Delsarte–Yudin and Cohn–Woo three-point bounds for 62 particles on the sphere S⁶ with the softened repulsion 1/(r² + 0.4)³

N = 62 classical particles lie on the unit sphere in ℝ⁷, and r is the chord between two. The energy E sums 1/(r² + 0.4)³ over all 1891 pairs, and E₀ is its minimum.

Bounds are rounded outwards (lower ones down, upper ones up). The percentages that pairs and triples leave or close come from the printed bounds.

With t = x·y = 1 − r²/2, a pair has f(t) = 1/(2.4 − 2t)³. The zonal polynomials of S⁶ are P₁ = t, P₂ = (7t² − 1)/6, P₃ = (3t³ − t)/2, P₄ = (33t⁴ − 18t² + 1)/16, P₅ = (143t⁵ − 110t³ + 15t)/48, P₆ = (143t⁶ − 143t⁴ + 33t² − 1)/32, … By the addition theorem, each structure factor S_k = 1 + (1/31) Σ_pairs P_k(t) is a sum of squares. For h = Σ c_k P_k,
E = 1922 c₀ − 31 h(1) + Σ_pairs (f − h) + 31 Σ_(k≥1) c_k S_k,
so E₀ ≥ 1922 c₀ − 31 h(1) if h ≤ f and c₁, c₂, … ≥ 0.

Where should h touch f? The uniform moments are ⟨t^j⟩ = 0, 1/7, 0, 1/21, 0, 5/231, … If S₁ to S_m vanished, a particle's 61 partners would have Σ t^j = 62⟨t^j⟩ − 1 = −1, 55/7, −1, 41/21, −1, 79/231, … up to j = m. Rule m, the Gauss or Radau quadrature for these sums, puts w partners at each root t of a polynomial. As f's derivatives are nonnegative, its Hermite interpolant there is an h ≤ f. Each has c_k ≥ 0, and proves E₀ ≥ 31 Σ w f. The last column is the rule's own 1 + Σ w P_(m+1)(t), which no real configuration can make negative. All entries are calculated from the unrounded t and w.
m | polynomial | t (w) | f(t) | lower bound | S_(m+1)
1 | 61t + 1 | −0.016 (61) | 0.06945 | 131.3 | −9.1
2 | (t + 1)(35t − 4) | −1 (7.15), 4/35 (53.85) | 0.01174, 0.09767 | 165.6 | −9.1
3 | 63t² + 7t − 8 | −0.416 (27.19), 0.305 (33.81) | 0.02961, 0.1744 | 207.7 | −1.7
4 | (t + 1)(36t² − t − 4) | −1 (1.21), −0.320 (30.83), 0.348 (28.96) | 0.01174, 0.03561, 0.2018 | 215.62 | −0.49
5 | 81t³ + 63t² − 13t − 7 | −0.847 (2.53), −0.287 (30.61), 0.356 (27.87) | 0.01458, 0.03803, 0.2078 | 216.73 | 3.0
At m = 6, the rule has a root outside (−1, 1). Rule 5 has S₇ = 1.6, S₈ = −0.25, S₉ = 0.85, S₁₀ = 1.3, S₁₁ = 1.2. Imposing S_k ≥ 0 up to k = 20 gives 216.77.

For an explicit h of degree 5, round the nodes to −0.85, −0.85, −0.3, −0.3, 0.35, 0.35 (doubled where h is tangent). Calculated unrounded and shown to 5 decimals, f's divided differences are
order 0: 0.01451, 0.01451, 0.03704, 0.03704, 0.20354, 0.20354
order 1: 0.02123, 0.04096, 0.07407, 0.25616, 0.71838
order 2: 0.03587, 0.06021, 0.28013, 0.71111
order 3: 0.04426, 0.18327, 0.66304
order 4: 0.11584, 0.39981
order 5: 0.23664
h = 0.01451 + 0.02123(t + 0.85) + 0.03587(t + 0.85)² + 0.04426(t + 0.85)²(t + 0.3) + 0.11584(t + 0.85)²(t + 0.3)² + 0.23664(t + 0.85)²(t + 0.3)²(t − 0.35)
= 0.07021 + 0.17151t + 0.32368t² + 0.55384t³ + 0.57729t⁴ + 0.23664t⁵
= 0.14394 + 0.39198 P₁ + 0.54734 P₂ + 0.49058 P₃ + 0.2799 P₄ + 0.07943 P₅.
Here f − h = (t + 0.85)²(t + 0.3)²(t − 0.35)² f⁽⁶⁾(ξ)/720 ≥ 0, h(1) = 1.93317 and E₀ ≥ 216.7.

Could real particles follow rule 5? Call its shells A, B, C. The polynomials ℓ_a = Σ ℓ_ak P_k that are 1 on shell a and 0 on the others are 0.0606 − 0.1025 P₁ + 1.2728 P₂, 0.4403 − 1.3643 P₁ − 2.3819 P₂, 0.4991 + 1.4668 P₁ + 1.1091 P₂. Sums of their products would be uniform averages, so a pair in shell c, at t, would carry 62 Σ ℓ_ak ℓ_bk P_k(t)/n_k − ℓ_a(1)δ_bc − ℓ_b(1)δ_ac triangles with the other sides a and b, where n_k = 1, 7, 27 counts harmonics. The table uses the unrounded t and ℓ, and takes each triangle on one of its sides.
ab on c | Gram determinant | count
AA on A | −2.366 | 0.179
AB on A | −0.928 | −0.752
AC on A | −0.05 | 2.099
BB on A | −0.021 | 6.787
BC on A | 0.247 | 24.57
CC on A | −0.185 | 1.2
BB on B | 0.706 | 12.983
BC on B | 0.767 | 16.063
CC on B | 0.592 | 9.779
CC on C | 0.71 | 16.021
The count is negative for AB on A. The count is positive, although a negative determinant forbids the triangle, for AA on A, AC on A, BB on A and CC on A.

For three distinct particles x, y, z let u = x·y, v = x·z, p = y·z − uv and q = (1 − u²)(1 − v²). The zonal polynomials of the azimuths about x become Q₀ = 1, Q₁ = p, Q₂ = (6p² − q)/5, Q₃ = (8p³ − 3pq)/5, Q₄ = (80p⁴ − 48p²q + 3q²)/35, Q₅ = (24p⁵ − 20p³q + 3pq²)/7, … Averaged over triples, M_k[i, j] = 60⟨u^i v^j Q_k⟩ + ⟨u^(i+j) (1 − u²)^k⟩ is positive semidefinite, by the same addition theorem, and the Gram determinant requires q ≥ p². A semidefinite program adds this up to total degree D, and interval arithmetic verifies its bound.
D | moments | nearest shells t (w) with w > 0.06, uncertified | lower bound | seconds
10 | 66 | −1 (0.6), −0.83 (0.9), −0.48 (7.2), −0.24 (24.9), 0.36 (27.4) | 217.16 | 1.2
12 | 101 | …, −0.94 (0.8), −0.45 (10.7), −0.23 (20.9), 0.13 (2.2), 0.36 (26) | 217.45 | 0.9
14 | 146 | …, −0.5 (4), −0.34 (17.9), −0.13 (10.9), 0.26 (3.9), 0.37 (23.2) | 217.57 | 15
16 | 203 | …, −0.38 (21.9), −0.23 (3.3), −0.02 (9.1), 0.34 (9.4), 0.38 (16) | 217.73 | 32

The best of 1000 numerical descents has, numerically, 4 kinds of site (36 + 18 + 6 + 2), with t from −1 to 0.496. Its verified energy gives 217.73 ≤ E₀ ≤ 218.78. Random positions average 337.3, so the correlation energy (the amount that the upper bound saves) is 118.5. Pairs alone leave 1.7% of the correlation energy. Triples close 19.4% of that at D = 10, 33.8% at D = 12, 39.8% at D = 14 and 47.8% at D = 16, leaving 0.89%.

At D = 12 the gain over pairs (uncertified) falls to 76% without M₀, 42% without M₁, 55% without M₂ and 78% without M₃. It stays above 95% without any one of q ≥ p², M₄ and M₅. These tests don't cover the other constraints. At D = 16, S₁ to S₉ are 0, 0.00034, 0, 0.00053, 0.028, 3.4, 0.21, 1.3, 0.073 in the relaxed optimum (where 0 means under 10⁻⁴) and 0, 0.0012, 0, 0.056, 0, 3.5, 0, 1.4, 0 in the trial. On the trial, the certificate's slack comes from M₄ (40%), penalized triangles (29%), M₃ (15%), M₂ (11%) and smaller terms (5%). No pair's slack can exceed the gap, so interval bounds on it show that a ground state has every r ≥ 0.23.